Bose–Hubbard model on the hyperkagome lattice at filling 1

Each site of the infinite hyperkagome lattice (corner-sharing triangles in three dimensions) holds any number of bosons, n = b†b. A site has 4 neighbours.
H = −Σ_⟨ij⟩ K_ij + Σ u_i, with K_ij = b_i†b_j + h.c. and u = 10n(n − 1).
Bound e, the lowest energy per site at mean density ⟨n⟩ = 1.

Bounds and percentage ranges are rounded outwards (lower ends down, upper ends up). Gaps and other percentages come from the printed numbers.

Anderson's bound writes H as a sum of overlapping cluster Hamiltonians h, each at least its lowest level. A chemical potential handles the density: replacing u by v = u − 1.2n shifts e by −1.2. Each h conserves N = Σ n, so small N can be diagonalized (levels at or near the minimum are rounded down, to certified floors). For the tail of large N, h is bounded by a sum of one-site floors, since ±K_ij ≤ n_i + n_j.
A bond has h = −K₁₂ + ¼(v₁ + v₂). On |1, 1⟩, |2, 0⟩ (symmetrized) it is [−0.6, −2; −2, 4.4]. For N = 0…2 the lowest levels are 0, −1.3, −1.3016. For whole n the floor is 2.5n² − 3.8n ≥ 3n − 4.3 on each end, so h ≥ 3N − 8.6, which is at least 0.4 from N = 3 on. So e ≥ 1.2 + 2 × (−1.3016) ≥ −1.404.

For the star of bonds around a site, let h be 0.72u − 6.01n at the centre, plus the mean of 0.28u − 1.17n − 2K over its 4 neighbours. For N = 0…9 the lowest levels are 0, −6.18, −6.826, −7.324, −7.669, −7.8231, −7.277, −6.462, −5.405, −4.068. For whole n the floor is 7.2n² − 15.21n ≥ 2n − 10.01 on the centre and 0.7n² − 1.4925n ≥ 2n − 4.185 on each of 4 tips, so h ≥ 2N − 26.75, which is at least −6.75 from N = 10 on. The stars add up to H with u replaced by u − 7.18n, so e ≥ 7.18 − 7.8231 ≥ −0.644.

Trial states bound e from above. The best Gutzwiller product of one-site states that was found has probabilities P(0), P(1), … ≈ 0.041, 0.919, 0.040, <0.001, … with |⟨b⟩| = 0.47. From its unrounded amplitudes, on-site energy 0.815 and hopping −0.882 give e ≤ −0.067. Products of clusters of 2 sites, holding 1/4 of the bonds, give −0.134. Those of 3 sites, holding 1/2 of the bonds, give −0.232. A pair gas starts from n = 1 everywhere, with energy 0. Exciting a bond to (|2, 0⟩ + |0, 2⟩)/√2 costs Δ = 20, with matrix element τ = 2. Let ψ be the square root of a distribution that excites disjoint bonds with weight y² each, y = 0.094. As ψ ≥ 0 and no off-diagonal element of H is positive, other hops can be dropped, and a bond that is excited with probability w adds at most w(Δ − 2τ/y). The monomer–dimer recursion gives w ≥ 0.008325. With 2 bonds per site that adds at most −0.375, so e ≤ −0.375.

In the table, a cluster's bonds first have equal weights within a class, each with its share of its ends. Then each u, n and bond gets its own weight. The chemical potential is optimized for every entry. Sectors up to the listed N are certified one by one, on symmetric states, which hold the lowest level by Perron–Frobenius. A double star is a bond and every bond that touches it. A star's rim is the bonds among its tips. 'With all neighbours' adds every adjacent site, and all bonds among them. Gaps from the reweighted bounds to −0.375 are relative to T = 0.709, the size of the retained hopping energy in the pair gas.
clusters | sites | N ≤ | states in the largest sector | e ≥ (equal) | e ≥ (reweighted) | gap | seconds
bonds | 2 | 24 | 13 | −1.404 | −1.404 | 145% | 0.07
triangles | 3 | 6 | 7 | −0.969 | −0.969 | 84% | 0.03
stars | 5 | 9 | 71 | −0.716 | −0.644 | 38% | 0.1
stars with their rims | 5 | 9 | 127 | −0.760 | −0.644 | 38% | 0.2
double stars | 7 | 15 | 9176 | −0.654 | −0.575 | 28% | 4
bonds with all neighbours | 7 | 15 | 9176 | −0.702 | −0.575 | 28% | 4
triangles with all neighbours | 9 | 19 | 74856 | −0.681 | −0.532 | 22% | 62

Once averaged over the lattice's symmetries, a state has the same ⟨n⟩, ⟨u⟩ and ⟨K⟩ throughout each class, and reweighting exploits that. The optimum of the equally weighted triangles with all neighbours has these uncertified averages:
part | averages | its best share of the class's u or K
α: 3 sites of degree 4 | ⟨n⟩ = 1.00, ⟨u⟩ = 0.802 | 0.89
β: 6 sites of degree 2 | ⟨n⟩ = 1.00, ⟨u⟩ = 0.760 | 0.11
3 bonds α–α | ⟨K⟩ = 0.55 | 0.49
6 bonds α–β | ⟨K⟩ = 0.73 | 0.51
3 bonds β–β | ⟨K⟩ = 0.91 | <0.01
After reweighting, ⟨u⟩ = 0.751 on sites and ⟨K⟩ = 0.64 to 0.74 on bonds. Leaving the weights of n, of u or of the bonds unoptimized gives −0.609, −0.652 or −0.681. With all weights free, also making equivalent sites agree on every P(n) up to n = 4 adds nothing visible. At the reweighted optimum (−0.532) the 9-site cluster has N = 9. Thus −0.532 ≤ e ≤ −0.375, and the Gutzwiller bound is too high by 43% to 66% of T.

With the hopping scaled by s, using reweighted stars:
s | e ≥ | Gutzwiller e ≤ | its largest |⟨b⟩|
1/4 | −0.029 | 0.000 | 0
1/2 | −0.128 | 0.000 | 0
3/4 | −0.324 | 0.000 | 0
5/4 | −1.094 | −0.413 | 0.67
3/2 | −1.663 | −0.934 | 0.76
2 | −3.053 | −2.254 | 0.85
As e is concave in s, the true hopping energy at s = 1 is at least (−1.663 + 0.375)/0.5 = −2.576 and at most (−0.375 + 0.128)/0.5 = −0.494.